Is there a gap in a four-state chain with the moves 01 ↔ 10, 12 ↔ 30 and 13 ↔ 22 ↔ 31?

Each site of an infinite chain has the states |0⟩, |1⟩, |2⟩, |3⟩, and H = Σhᵢ, where hᵢ acts on 2 consecutive sites as P₁ + P₂ + P₃ + P₄, with orthogonal projectors on
P₁: 2|01⟩ − 3|10⟩
P₂: |12⟩ − |30⟩
P₃: 2|13⟩ − 3|22⟩ − |31⟩
P₄: the span of |03⟩, |20⟩, |23⟩
Bound Δ, the infimum of the positive spectrum over all finite defects and domain walls between zero-energy states.

All bounds are rounded outwards (lower ones down, upper ones up). The percentage after “at least” comes from the printed bounds, and is rounded down.

The moves conserve the count N(1) + 2N(2) + 3N(3). Up to period 3, the repeating patterns on which no term acts are 0, 1 and 3.

Upper bounds. H maps a finite defect in such patterns only to other shapes and positions of it, and any positive level among these is at least Δ (z is the Bloch phase per step, tried at ±1). A search of hundreds of defects for low levels gave these examples:
- …000 23 000… and …000 212 000… form a closed class, which stays in place. On it 2H = [[3,−1], [−1,3]]. Here the lowest level is 1.
- …000 1 000… only hops, in steps of 1. On it 13H = 13 − 6z − 6z⁻¹. At z = 1 this is 1/13.
- …333 1 333… and …333 22 333… form a closed class, which travels in steps of 1. On it 14H = [[5−2z−2z⁻¹,3−6z⁻¹], [3−6z,23]]. At z = 1 the lowest level is (12 − √130)/14 ≤ 0.04274.
- …111 3 111… reaches more than 1000 shapes. Keeping 3, 10, 40, 200, 1000 of them, always adding the narrowest neighbour (widths up to 3, 4, 5, 7, 8), and minimizing ⟨H²⟩/⟨H⟩, which ignores zero modes, gives Δ ≤ 0.199, 0.0463, 0.0144, 0.0109, 0.0109, the last at z = 1.

On 3 sites, h₁+h₂ splits the strings on which it acts into connected classes. Those with the lowest nonzero levels are:
012 030 102: [[21,−13,−12], [−13,39,0], [−12,0,18]]/26, characteristic polynomial (x − 1)(26x² − 52x + 9), eigenvalues (26 − √442)/26, 1, (26 + √442)/26
013 022 031 103: [[108,−78,−26,−84], [−78,117,39,0], [−26,39,195,0], [−84,0,0,308]]/182, characteristic polynomial 182x⁴ − 728x³ + 937x² − 418x + 36, eigenvalues 0.112, 0.750, 1.25, 1.89
112 121 130 220 301 310: [[91,0,−91,0,0,0], [0,91,0,0,−91,0], [−91,0,143,−78,0,−26], [0,0,−78,299,0,39], [0,−91,0,0,147,−84], [0,0,−26,39,−84,139]]/182, characteristic polynomial x(x − 1)(13x² − 26x + 2)(7x² − 14x + 6), eigenvalues 0, (13 − √143)/13, (7 − √7)/7, 1, (7 + √7)/7, …
132 213 222 231 312 330: [[4,0,−6,0,−2,0], [0,4,−6,−2,0,0], [−6,−6,18,3,3,0], [0,−2,3,15,0,0], [−2,0,3,0,8,−7], [0,0,0,0,−7,7]]/14, characteristic polynomial x²(392x⁴ − 1568x³ + 2148x² − 1160x + 189), eigenvalues 0 (×2), 0.282, 0.930, 1.07, 1.72
133 223 313 322 331: [[4,−6,−2,0,0], [−6,23,3,0,0], [−2,3,5,−6,−2], [0,0,−6,9,3], [0,0,−2,3,1]]/14, characteristic polynomial x²(x − 1)(98x² − 196x + 33), eigenvalues 0 (×2), (14 − √130)/14, 1, (14 + √130)/14

Lower bounds. Let εₘ be the least nonzero level of m consecutive terms with open ends. Terms more than 1 apart commute, so their products are ≥ 0, and ‖h‖ ≤ 1. Squaring the block and adding its translates, as Knabe did, then gives Δ ≥ (mεₘ − 1)/(m − 1), which no length below makes positive. A semidefinite program also looks for a γ for which H² − γH splits into positive m-term pieces and positive distant products, so Δ ≥ γ.
m | largest matrix | εₘ ≥ | in the class of | unknowns in the program | γ | seconds
2 | 6 | 0.0801 | 112 | 6 | fails (≈ −0.53) | 0.02
3 | 28 | 0.0310 | 1113 | 83 | fails (≈ −0.14) | 0.1
4 | 86 | 0.0132 | 11133 | 1084 | fails (≈ −0.041) | 1

So Δ ≤ 0.0109, and none of these lower bounds is positive. The level ε₄ exceeds Δ by at least 21%.